Quantum free energy of scalar vibrations on a three-dimensional net with coordination 3, 5 and 6 at T = 1/10

The infinite net has sites A, B and C in each cell (r₁,r₂,r₃). The bonds are A–B(0,−1,0), A–C, A–C(0,0,−1), B–B(1,0,1), B–C, B–C(0,0,−1), C–C(1,0,0) and their translates, where a bare letter means cell 0. Each site has one displacement u, with mass 1 on A, B and 4 on C. Bonds have energy ½κ(u − u′)², with κ = 1 on every bond. With ħ and Boltzmann's constant 1, bound W, the excess of the quantum over the classical free energy per mode.

Bounds are rounded outwards (lower ones down, upper ones up), and the gaps between them come from the printed numbers.

W is the mean of g = T ln(sinh y/y), y = 5√x, over the eigenvalues x = ω² of D, the matrix of force constants with each row divided by the mass of its site. As a sum of T ln(1 + x/ν²) over Matsubara frequencies ν, g(x) has derivatives of alternating sign. The absolute entries of D map the site weights (1, 3, 1) to (8, 24, 4), at most 8 times as much, so x ≤ 8.

Site A has two springs to mass 4 and one spring to mass 1, so Dᵢᵢ = 3 and (D²)ᵢᵢ = 3² + 2×1/4 + 1 = 21/2.
Site B has two springs to mass 4 and three springs to mass 1, so Dᵢᵢ = 5 and (D²)ᵢᵢ = 5² + 2×1/4 + 3×1 = 57/2.
Site C has two springs to mass 4 and four springs to mass 1, so Dᵢᵢ = 3/2 and (D²)ᵢᵢ = (3/2)² + 2×1/16 + 4×1/4 = 27/8.

For k = 0, 1, …, the moments mₖ = ⟨xᵏ⟩ begin 1, 19/6, 113/8, 3623/48, 171235/384, 715439/256, 18603549/1024, 743185999/6144. The means of (8 − x)xᵏ begin 29/6, 269/24, 1801/48, 60637/384, 593443/768, 4290499/1024.

A Gauss, Radau or Lobatto rule replaces the spectrum by a few weighted nodes with the same moments up to order K, fixing none, one or both ends of x's range as nodes. The others are the roots of a polynomial that is orthogonal under the weight which vanishes at those ends. The rule integrates a Hermite interpolant of g, whose remainder has one sign, so rules with a node at 0 give lower bounds and the others upper bounds.
K = 1: Lobatto gives (29/48) g(0) + (19/48) g(8), so W ≥ 0.427.
   Gauss gives g(19/6), so W ≤ 0.602.
K = 2: Radau gives (295/1017) g(0) + (722/1017) g(339/76), so W ≥ 0.533.
   Radau gives 0.8508 g(269/116) + (295/1977) g(8) ≈ 0.4161 + 0.1612, so W ≤ 0.578.
K = 3: Lobatto gives 0.1856 g(0) + 0.7197 g(1801/538) + 0.09469 g(8) ≈ 0 + 0.449 + 0.102, so W ≥ 0.551.
   Gauss, from the roots of 2360x² − 17712x + 22753, gives 0.6390 g(1.645) + 0.3610 g(5.860) ≈ 0.247 + 0.322, so W ≤ 0.569.
K = 4: Radau, from the roots of 364048x² − 3188284x + 5544149, gives 0.1064 g(0) + 0.63461 g(2.3925) + 0.25896 g(6.3654) ≈ 0 + 0.31699 + 0.24308, so W ≥ 0.5600.
   Radau, from the roots of 513552x² − 3158140x + 3336949, gives 0.52357 g(1.3553) + 0.4225 g(4.794) + 0.053943 g(8) ≈ 0.17625 + 0.33214 + 0.05826, so W ≤ 0.5667.

Gaps are relative to the last row's midpoint, W ≈ 0.565, and some odd K are skipped.
K | W ≥ | W ≤ | gap/W
5 | 0.5621 | 0.5654 | 0.58%
6 | 0.5637 | 0.5652 | 0.27%
7 | 0.56419 | 0.56490 | 0.13%
8 | 0.56453 | 0.56484 | 0.055%
10 | 0.564663 | 0.564757 | 0.017%
12 | 0.564704 | 0.564733 | 0.0051%
14 | 0.5647164 | 0.5647255 | 0.0016%
16 | 0.5647199 | 0.5647230 | 0.00055%
These rules and 16 exact moments took 0.1 s. The Wigner–Kirkwood series begins with about 1.319 − 4.905 + 41.60 − 460.8 ≈ −422.8, with growing terms. Over a range of T, K = 8 gives:
T | W ≥ | W ≤
2/5 | 0.277866 | 0.277867
1/5 | 0.427426 | 0.427444
1/10 | 0.56453 | 0.56484
1/20 | 0.6668 | 0.6679
1/40 | 0.7349 | 0.7367

The derivatives of √x and ln x alternate too, so the K = 16 rules put the zero-point energy per mode at 0.83942 ≤ ⟨ω⟩/2 ≤ 0.83973. For the classical free energy T⟨ln(ω/T)⟩ they give only the upper bound 0.2750, since the lower rule has a node at ω = 0.